Proving Temple's hypothesis for ¹Σ⁺, ³Σ⁺ and ³Π in BLiH⁷⁺ (line with spacings R and 2R, R = 0.8 bohr)

Two electrons move in the continuum around fixed nuclei: H, B and Li lie on a line in that order, with spacings R and 2R, where R = 0.8. In atomic units Ĥ = h₁ + h₂ + 1/r₁₂, with h = −∇²/2 − 1/r_H − 5/r_B − 3/r_Li. Energies omit the nuclear repulsion, 5/0.8 + 15/1.6 + 3/2.4 = 16.875. The point group is C∞v, of whose rotations about the z axis only multiples of 45° are used to sort the states. In each of the sectors ¹Σ⁺ (totally symmetric), ³Σ⁺ and ³Π (transforming like x), the levels are E₀ ≤ E₁ ≤ …, with each multiplet counted once. How much repulsion must a bound on E₁ keep for Temple's inequality to bound E₀?

Bounds are rounded outwards (lower ones and ρ down, upper ones up). Gaps and widths come from the printed numbers, and the gaps are rounded up.

For a normalized ψ of K symmetrized correlated Gaussians, λ = ⟨Ĥ⟩ is an upper bound and r = (Ĥ − λ)ψ is the residual. If λ < ρ ≤ E₁, then (Ĥ − E₀)(Ĥ − ρ) ≥ 0, which gives Temple's E₀ ≥ λ − ‖r‖²/(ρ − λ). Even with half its kinetic energy, h is certified to stay above −32. So with T the electrons' kinetic energy and any s > 0, Ĥ + c ≥ (T + s)/2 for c = 64 + s/2. Dividing the product by Ĥ + c discounts the residual's short wavelengths, and gives the weighted bound E₀ ≥ λ − μ(ρ + c)/(ρ − λ) for a certified μ ≥ 2⟨r|(T + s)⁻¹|r⟩. Both norms are rounded up far enough to cover the rounding of λ.

The states of h below −2.61 are counted by the eigenvalues above 1 of its Birman–Schwinger kernel. Expanding that in 1518 Sturmians, with a bound on the rest, shows that eigenvalue number 19 is at most 0.96, so there are only 18: 8×σ + 4×π + δ. Gaussian orbitals |i⟩ approximate those, and 2×π + 5×σ more, marked °, allow for correlation. Bounds on their residuals prove h ≥ Σ eᵢ|i⟩⟨i| − 2.61(1 − P), where P projects on all 27. These are the main ones used below, with their radius about the centre of charge, their mean inverse distance from each kind of centre (which shows where they sit) and their e:

orbital | √⟨r²⟩ | ⟨1/r_H⟩ | ⟨1/r_B⟩ | ⟨1/r_Li⟩ | e
1σ | 0.565 | 1.26 | 5.00 | 0.62 | −15.630
2σ | 1.17 | 0.46 | 0.73 | 2.81 | −8.189
3σ | 1.21 | 1.79 | 1.41 | 0.69 | −6.238
1π | 1.05 | 0.91 | 1.35 | 0.62 | −5.807
4σ | 1.2 | 0.78 | 1.39 | 1.01 | −5.619
2π | 1.5 | 0.60 | 0.74 | 0.89 | −4.083
5σ | 1.8 | 0.63 | 0.66 | 0.76 | −3.722
3π | 2.1 | 0.63 | 0.72 | 0.44 | −3.124
7σ | 2.4 | 0.79 | 0.72 | 0.40 | −3.045
4π | 2.0 | 0.57 | 0.59 | 0.64 | −2.719
5π° | 1.4 | 0.82 | 1.28 | 0.92 | −1.891
9σ° | 1.6 | 0.74 | 0.96 | 1.08 | −1.698
10σ° | 1.6 | 1.33 | 1.45 | 1.40 | −0.864
6π° | 1.4 | 0.90 | 2.06 | 0.62 | −0.844
11σ° | 1.5 | 1.23 | 1.64 | 1.90 | −0.377

Without repulsion a configuration has its bare energy, the sum of its e. A state with an electron outside P is only known to lie above −15.630 − 2.61 = −18.240, a ceiling on every bound from these orbitals. Bazley's projection restores part of the repulsion: by Cauchy–Schwarz, 1/r₁₂ is at least the operator that is (Q r₁₂ Q)⁻¹ on a set Q of configurations and 0 elsewhere, so that replacement lowers every level. A bound is set either by an eigenvalue of the matrix inside Q or by something left outside. Q starts from the lowest two configurations. Each later step adds the lowest one outside if that holds the bound down, and otherwise the one that gains most at that step. The first few give a certificate: with their bare energies D on a diagonal and a rounded matrix M ≥ Q r₁₂ Q, completing squares in D + M⁻¹ − x leaves as many negative ones as there are eigenvalues below x. That is done with the exact M⁻¹ and shown rounded, without terms under 0.0005, and rounding M and x can leave it a little below the table's row for the same configurations. The conclusions use each table's last row, and not these short certificates. Each table also shows how far below λ the two bounds on E₀ fall with that ρ, rounded up.

¹Σ⁺ has 13·14/2 (σ⊗σ) + 6·7/2 (π⊗π) + 1·2/2 (δ⊗δ) = 113 configurations. With K = 128 (5.8 s), λ = −28.2844387, ‖r‖² = 3.19, s = 20, c = 74 and μ = 6.75×10⁻⁶.

added to Q | its bare energy | ρ set by | ρ | ρ − λ | Temple gap | weighted gap
nothing |  | 1σ 2σ | −23.819 | 4.4654387 | 0.715 | 0.0000759
(1σ)² | −15.630 − 15.630 = −31.260 | 1σ 2σ | −23.819 | 4.4654387 | 0.715 | 0.0000759
1σ 2σ | −15.630 − 8.189 = −23.819 | Q's matrix | −23.171 | 5.1134387 | 0.624 | 0.0000671
1σ 4σ | −15.630 − 5.619 = −21.249 | Q's matrix | −23.158 | 5.1264387 | 0.623 | 0.0000670
1σ 5σ | −15.630 − 3.722 = −19.352 | Q's matrix | −23.150 | 5.1344387 | 0.622 | 0.0000669
1σ 3σ | −15.630 − 6.238 = −21.868 | Q's matrix | −23.142 | 5.1424387 | 0.621 | 0.0000668
1σ 9σ° | −15.630 − 1.698 = −17.328 | Q's matrix | −23.136 | 5.1484387 | 0.620 | 0.0000667
all 113 |  | Q's matrix | −23.120 | 5.1644387 | 0.618 | 0.0000666

Dropping the repulsion already gives ρ > λ. For the first three, with x = −23.159:

rows of M | rows of M⁻¹, to four decimals | diagonal of D + M⁻¹ − x
0.438  −0.037  −0.127 | 2.3716  0.0943  0.2778 | −5.7294
−0.037  1.547  −0.209 | 0.0943  0.6664  0.1309 | 0.0064
−0.127  −0.209  1.155 | 0.2778  0.1309  0.9200 | 2.8300

The quadratic form is about −5.729(v₁ − 0.016v₂ − 0.048v₃)² + 2.844(v₃ + 0.048v₂)² + 0.0014v₂². Outside Q nothing is below 1σ 3σ at −21.868, so E₁ ≥ −23.159, against the table's −23.158.

³Σ⁺ has 13·12/2 (σ⊗σ) + 6·5/2 (π⊗π) = 93 configurations. With K = 256 (28 s), λ = −23.127267, ‖r‖² = 2.13, s = 20, c = 74 and μ = 5.90×10⁻⁶.

added to Q | its bare energy | ρ set by | ρ | ρ − λ | Temple gap | weighted gap
nothing |  | 1σ 3σ | −21.868 | 1.259267 | 1.70 | 0.000245
1σ 2σ | −15.630 − 8.189 = −23.819 | 1σ 3σ | −21.868 | 1.259267 | 1.70 | 0.000245
1σ 3σ | −15.630 − 6.238 = −21.868 | 1σ 4σ | −21.249 | 1.878267 | 1.14 | 0.000166
1σ 4σ | −15.630 − 5.619 = −21.249 | Q's matrix | −20.836 | 2.291267 | 0.930 | 0.000137
1σ 7σ | −15.630 − 3.045 = −18.675 | Q's matrix | −20.807 | 2.320267 | 0.918 | 0.000136
1σ 10σ° | −15.630 − 0.864 = −16.494 | Q's matrix | −20.790 | 2.337267 | 0.912 | 0.000135
1σ 11σ° | −15.630 − 0.377 = −16.007 | Q's matrix | −20.772 | 2.355267 | 0.905 | 0.000134
all 93 |  | Q's matrix | −20.712 | 2.415267 | 0.882 | 0.000131

Dropping the repulsion already gives ρ > λ. For the first three, with x = −20.838:

rows of M | rows of M⁻¹, to four decimals | diagonal of D + M⁻¹ − x
1.555  −0.168  −0.199 | 0.6691  0.1103  0.1104 | −2.3119
−0.168  0.993  0.026 | 0.1103  1.0258  −0.0040 | −0.0042
−0.199  0.026  1.180 | 0.1104  −0.0040  0.8662 | 0.4552

The quadratic form is about −2.312(v₁ − 0.048v₂ − 0.048v₃)² + 0.460(v₃ + 0.003v₂)² + 0.0011v₂². Outside Q nothing is below 1σ 5σ at −19.352, so E₁ ≥ −20.838, against the table's −20.836.

³Π has 13·6 (σ⊗π) + 6·1 (π⊗δ) = 84 configurations. With K = 256 (37 s), λ = −20.29320, ‖r‖² = 3.00, s = 20, c = 74 and μ = 2.65×10⁻⁵. This ψ also reaches ³Φ, which Bazley's bound puts above −18.240.

added to Q | its bare energy | ρ set by | ρ | ρ − λ | Temple gap | weighted gap
nothing |  | 1σ 2π | −19.713 | 0.58020 | 5.18 | 0.00248
1σ 1π | −15.630 − 5.807 = −21.437 | 1σ 2π | −19.713 | 0.58020 | 5.18 | 0.00248
1σ 2π | −15.630 − 4.083 = −19.713 | Q's matrix | −19.088 | 1.20520 | 2.49 | 0.00121
1σ 5π° | −15.630 − 1.891 = −17.521 | Q's matrix | −19.059 | 1.23420 | 2.44 | 0.00118
1σ 4π | −15.630 − 2.719 = −18.349 | Q's matrix | −19.050 | 1.24320 | 2.42 | 0.00118
1σ 6π° | −15.630 − 0.844 = −16.474 | Q's matrix | −19.046 | 1.24720 | 2.41 | 0.00117
3σ 2π | −6.238 − 4.083 = −10.321 | Q's matrix | −19.044 | 1.24920 | 2.41 | 0.00117
all 84 |  | Q's matrix | −19.035 | 1.25820 | 2.39 | 0.00116

Dropping the repulsion already gives ρ > λ. For the first three, with x = −19.06:

rows of M | rows of M⁻¹, to four decimals | diagonal of D + M⁻¹ − x
0.998  −0.173  −0.043 | 1.0260  0.1220  0.0667 | −1.3510
−0.173  1.652  −0.360 | 0.1220  0.6581  0.1834 | 0.0051
−0.043  −0.360  1.320 | 0.0667  0.1834  0.8098 | 2.3488

The quadratic form is about 2.349(v₃ + 0.028v₁ + 0.078v₂)² − 1.353(v₁ − 0.086v₂)² + 0.0008v₂². Outside Q nothing is below 1σ 3π at −18.754, so E₁ ≥ −19.06, against the table's −19.059.

Below, E₀ is enclosed by λ and the smallest gap. Separate Ritz calculations bound E₁ from above. The width of E₀'s enclosure is given relative to the ionization energy (the ion's ground energy, from a separate trial function, less this level's upper bound: −15.627 + 28.284 = 12.657 for ¹Σ⁺, −15.627 + 23.127 = 7.500 for ³Σ⁺, −15.627 + 20.293 = 4.666 for ³Π).

sector | leading configurations of E₀ → E₁ (uncertified) | E₀ | width | E₁ | E₁ − E₀
¹Σ⁺ | (1σ)² (99%) → 1σ 2σ (99%) | [−28.2845053, −28.2844387] | 0.00053% | [−23.12, −23.110] | [5.164, 5.175]
³Σ⁺ | 1σ 2σ (over 99%) → 1σ 3σ (98%) | [−23.127398, −23.127267] | 0.0017% | [−20.712, −20.680] | [2.415, 2.448]
³Π | 1σ 1π (97%) → 1σ 2π (97%) | [−20.29436, −20.29320] | 0.025% | [−19.035, −18.998] | [1.258, 1.297]

The second Ritz value of ψ's Gaussians, −22.999 in ¹Σ⁺ and −20.664 in ³Σ⁺, is above E₁ and would be a false ρ. The lowest triplet is ³Σ⁺, as the same methods give ³Π ≥ −20.29436, ³Δ ≥ −18.399 and at least −18.240 in every other sector.